Sturmian bounds for H₈⁷⁺ as a piece of the diamond lattice

Nuclei 1–8, each of charge 1, are fixed at (0,0,1), (0,2,3), (1,1,2), (2,2,1), (2,4,3), (3,1,0), (3,3,2) and (4,4,1), in units of 1.5/√3. An electron in ℝ³, at distances r₁, …, r₈ from them, has H = −½Δ − 1/r₁ − … − 1/r₈ in atomic units. We enclose its ground energy E.

Bounds are rounded outwards (lower ones down, upper ones up), and the ratios Mv/v up for E's lower bound and down for its upper one. Gaps and percentages of −E come from the printed bounds.

The point group Cs makes the sites within {1,8}, {2,5} and {3,7} equivalent. The table gives the distances Rᵢⱼ, the potential of the other charges Zⱼ, and ⟨H⟩ (rounded up) in each nucleus's own 1s orbital. Distances, overlaps and matrices are shown rounded, but used unrounded.
site | to 1 | to 2 | to 3 | to 4 | to 5 | to 6 | to 7 | to 8 | Σ Zⱼ/Rᵢⱼ | 1s energy
1 | 0 | 2.45 | 1.5 | 2.45 | 4.24 | 2.87 | 3.77 | 4.90 | 2.54 | −2.92
2 | 2.45 | 0 | 1.5 | 2.45 | 2.45 | 3.77 | 2.87 | 4.24 | 2.74 | −3.12
3 | 1.5 | 1.5 | 0 | 1.5 | 2.87 | 2.45 | 2.45 | 3.77 | 3.43 | −3.65
4 | 2.45 | 2.45 | 1.5 | 0 | 2.45 | 1.5 | 1.5 | 2.45 | 3.63 | −3.84
6 | 2.87 | 3.77 | 2.45 | 1.5 | 3.77 | 0 | 2.45 | 2.87 | 2.71 | −3.09
Site 4 gives E ≤ −3.84, and merging all 8 units of charge gives E ≥ −32.

In the inner product of −½Δ + k²/2, k/rᵢ = Σₙ Pᵢₙ/n, where Pᵢₙ projects on the n² Sturmians of shell n about site i (hydrogen orbitals, all with exponent k). So H ≥ −k²/2 exactly when K = Σ ZᵢPᵢₙ/n is at most k (Birman–Schwinger). Past shell N, replacing 1/n by 1/(N+1) raises K and gives a lower bound on E, while replacing it by 0 gives an upper bound. As Σₙ Pᵢₙ = 1, either leaves a finite matrix.

For N = 1, K ≤ 4 + ½Σ ZᵢPᵢ₁, and that sum's nonzero eigenvalues are those of Mᵢⱼ = S(Rᵢⱼ)Zⱼ, with the overlap S(R) = (1+kR)e^(−kR). For a positive v, the top one lies between the least and greatest (Mv)ᵢ/vᵢ (Collatz–Wielandt). At k = 4.6, S(1.5) = 0.0080 and the rest are under 0.0005. With v = 1 the greatest ratio is 1.025. So K ≤ 4 + 1.025/2 ≤ 4.6, and E ≥ −10.58.
For the upper bound, K ≥ Σ ZᵢPᵢ₁. At k = 1.75, S(1.5) = 0.263, S(2.45) = 0.073, S(2.87) = 0.040, S(3.77) = 0.010, S(4.24) = 0.0050 and S(4.90) = 0.0018. Here are M, with its columns summed over equivalent sites, and a v:
M | 1,8 | 2,5 | 3,7 | 4 | 6 | v | Mv/v
1 | 1.002 | 0.078 | 0.273 | 0.073 | 0.040 | 8 | 1.756
2 | 0.078 | 1.073 | 0.302 | 0.073 | 0.010 | 9 | 1.751
3 | 0.273 | 0.302 | 1.073 | 0.263 | 0.073 | 14 | 1.769
4 | 0.145 | 0.145 | 0.525 | 1 | 0.263 | 16 | 1.761
6 | 0.079 | 0.021 | 0.145 | 0.263 | 1 | 9 | 1.783
So K reaches 1.751 ≥ 1.75, and E ≤ −1.53125.

More shells, with k tuned, give these bounds in interval arithmetic. Only functions invariant under Cs are needed, as the ground state is positive.
N | functions | tail 8/(N+1) | lower | upper | gap/(−E) | time
1 | 5 | 4 | −10.2 | −1.5 | 208% | 50 ms
2 | 23 | 8/3 | −5.83 | −2.35 | 83% | 50 ms
3 | 62 | 2 | −4.62 | −3.10 | 36% | 40 ms
4 | 130 | 8/5 | −4.32 | −3.66 | 16% | 70 ms
6 | 385 | 8/7 | −4.208 | −4.115 | 2.2% | 0.2 s
8 | 852 | 8/9 | −4.194 | −4.167 | 0.65% | 1.0 s
10 | 1595 | 8/11 | −4.189 | −4.176 | 0.31% | 4.3 s
From N = 6 to 10 the gap falls like N^−3.9. The upper bound passes site 4's −3.84 by N = 6. An uncertified Ritz calculation in 380 Gaussians gives −4.185.

A cut only misprices the weight beyond it. Here, uncertified, are the N = 10 trial state's weights ⟨Pᵢₙ⟩ in percent, the Gaussians' ⟨1/rᵢ⟩ = −∂E/∂Zᵢ, and the same derivative of the N = 2 lower bound.
site | n=1 | 2 | 3 | 4 | 5 | 6 | n>6 | ⟨1/rᵢ⟩ | at N=2
1 | 1.1 | 5.3 | 16.2 | 26.6 | 24.7 | 14.5 | 11.6 | 0.425 | 1.11
2 | 2.3 | 8.8 | 21.7 | 30.1 | 22.8 | 9.5 | 4.8 | 0.486 | 1.12
3 | 16.3 | 26.0 | 28.1 | 19.6 | 6.8 | 1.7 | 1.5 | 0.786 | 1.51
4 | 34.7 | 37.1 | 19.7 | 6.7 | 1.0 | 0.3 | 0.5 | 1.07 | 1.74
6 | 3.2 | 12.3 | 28.8 | 32.9 | 16.2 | 3.8 | 2.8 | 0.540 | 1.16
So ⟨−½Δ⟩ ≈ −4.185 + 2×0.425 + 2×0.486 + 2×0.786 + 1.07 + 0.540 ≈ 0.82. Cutting only some sites from 8 shells to 2 drops the lower bound from −4.194 to −4.605 for {1,8} (9.8% of −E), −4.552 for {2,5} (8.6%), −4.327 for {3,7} (3.2%), −4.322 for {6} (3.1%) and −4.214 for {4} (0.48%).

Multiplying every length by t, at N = 8, with the nuclear repulsion U ≥ 11.87/t:
t | E | gap/(−E) | E + U at least
0.25 | [−11.6536, −11.6447] | 0.076% | 35.8
0.5 | [−7.182, −7.168] | 0.20% | 16.5
0.75 | [−5.267, −5.247] | 0.38% | 10.5
1 | [−4.194, −4.167] | 0.65% | 7.67
1.25 | [−3.506, −3.468] | 1.1% | 5.99
1.5 | [−3.028, −2.976] | 1.7% | 4.88
2 | [−2.416, −2.322] | 4.0% | 3.51
E rises with t (Lieb–Simon), so each row's lower bound holds out to the next, starting from −32 at t = 0. That keeps E + U above hydrogen's −0.5 for all t ≤ 2.